Gap of a valence-bond solid of spin 5/2

An infinite chain repeats the sites A, B, of spins 5/2, 5/2. H = Σhᵢ has P(4) + 2P(5) on AB and P(3) + P(4) + 2P(5) on BA, where P(J) projects two neighbours on total spin J. Bound the bulk gap Δ.

All bounds are rounded outwards (lower ones down, upper ones up). The percentage width comes from the printed bounds, as does the percentage after “at least”, which is rounded down.

The ground state Ω has n = 2, 3 spin-½ singlets on AB, BA, which caps J at 3, 2, and is unique by the AKLT argument. With x = Sᵢ·Sᵢ₊₁:
AB: J = 0, 1, 2, 3, 4, 5 has x = −35/4, −31/4, −23/4, −11/4, 5/4, 25/4
BA: J = 0, 1, 2, 3, 4, 5 has x = −35/4, −31/4, −23/4, −11/4, 5/4, 25/4, so h = (4x + 35)(4x + 31)(4x + 23)(112x² − 912x + 1685)/29030400

Upper bounds. The single mode ΣuᵢSᵢᶻΩ is orthogonal to Ω. Sᵢᶻ raises a bond's total spin J by at most 1, so the bond costs K|uᵢ − uᵢ₊₁|², with K the product of the top J's probability, the mean squared matrix element and the first penalty. Correlations are ⟨SᵢᶻSⱼᶻ⟩ = (Sᵢ+1)(Sⱼ+1)/3 times −n/(n+2) for each bond between.
bond | J: probability | squared element | K | −n/(n+2)
AB | 0: 1/8, 1: 63/200, 2: 7/20, 3: 21/100 | 3 → 4: 20/21 | 1/5 | −1/2
BA | 0: 2/9, 1: 7/15, 2: 14/45 | 2 → 3: 27/20 | 21/50 | −3/5
For uᵢ = (−1)ⁱ a cell has energy 62/25 and squared norm 77/3, so Δ ≤ 186/1925. Optimizing a plane wave that alters Ω's matrix-product tensors on 1, 2, 3 sites (17, 98, 486 parameters, 1 s) gives Δ ≤ 0.0927, 0.0657, 0.0626 at a phase per cell of 0. On 2 sites, waves with Sᶻ = 0, 1, 2 give 0.0657, 0.0657, 0.176.

On three sites the penalized spins of the two bonds overlap by 6j symbols. The lowest sectors of h₁ + h₂ with several states in which both bonds can be penalized:
sites | total spin | bond spins | overlaps | least nonzero level
ABA | 3/2 | 4 × 3,4 | [[√21/14,1/14]] | (E − 1)(98E² − 196E + 87) = 0, E = (14 − √22)/14
ABA | 5/2 | 4,5 × 3,4,5 | [[19√7/84,1/4,√11/84], [5√77/252,√11/84,1/252]] | 0.3317
ABA | 7/2 | 4,5 × 3,4,5 | [[√77/14,1/2,1/7], [√77/21,1/7,1/42]] | 43218E⁵ − 302526E⁴ + 774641E³ − 866761E² + 377421E − 27225 = 0, E = 0.08889
ABA | 9/2 | 4,5 × 3,4,5 | [[√35/28,19/28,√91/28], [√65/12,√91/28,1/12]] | 3528E⁴ − 24696E³ + 60329E² − 59704E + 19503 = 0, E = 0.6537
ABA | 11/2 | 4,5 × 3,4,5 | [[−√13/6,1/2,√14/6], [√182/18,√14/6,2/9]] | 162E³ − 1134E² + 2513E − 1723 = 0, E = 1.346
ABA | 13/2 | 4,5 × 4,5 | [[−1/2,√3/2], [√3/2,1/2]] | 5/2
BAB has the same least levels as ABA.
Over all sectors, listed or not, the nonzero levels are at least 0.0888 on ABA and BAB. As H² ≥ Σ(hᵢ + hᵢ₊₁)² − Σhᵢ², and h² is at most its largest weight times h, H² ≥ γH holds with γ, set by AB, equal to 0.0888 + 0.0888 − 2, which is not positive.

Lower bounds. Let εₘ be the least nonzero level of m consecutive terms with open ends. Terms more than 1 apart commute, so their products are ≥ 0, and ‖h‖ ≤ 2. Squaring the block and adding its translates, as Knabe did, then gives Δ ≥ (mεₘ − 2)/(m − 1), which no length below makes positive. More flexibly, a semidefinite program makes Σᵢⱼhᵢhⱼ/(m − |i − j|) − γΣhᵢ/m + Y⊗1 − 1⊗Y ≥ 0 on the block, where Y acts on the excited states of m − 1 terms, within each total spin. Over all translates Y cancels and only distant products are missing, so H² ≥ γH and Δ ≥ γ.
m | largest matrix | εₘ ≥ | its total spin and sites | unknowns in Y | γ | seconds
2 | 6 | 0.0888 | 7/2, ABA | 5 | fails (≈ −0.90) | 0.05
3 | 24 | 0.0794 | 2, ABAB | 114 | fails (≈ −0.080) | 0.2
4 | 120 | 0.0768 | 7/2, ABABA | 2704 | 0.0492 | 9.8

What mattered at m = 4. Each version of that inequality is limited by a worst block state (uncertified), whose products at distance 0, 1, … add up to about the best γ, in units of its energy. With Y = 0 it has 17, 33, 33, 17% of its energy on successive terms (averaged over degenerate states), whereas Y forces equal shares, on average over where the block starts.
version | % of its energy in the leading parts of h | products by distance | γ
Y = 0 | AB(4): 45, BA(3): 41, BA(4): 10, AB(5): 4, the rest: <1 | 1.045, −1.399, 0.181, 0.004 | none
no products beyond distance 1 | AB(4): 40, BA(3): 38, BA(4): 14, AB(5): 7, the rest: 1 | 1.081, −1.395 | none
full | AB(4): 46, BA(3): 42, BA(4): 8, AB(5): 4, the rest: <1 | 1.0375, −1.1794, 0.1860, 0.0051 | 0.0492

So 0.0492 ≤ Δ ≤ 0.0626, a width of 21% of the upper bound. The bound from the best explicit u above is too high by at least 54%.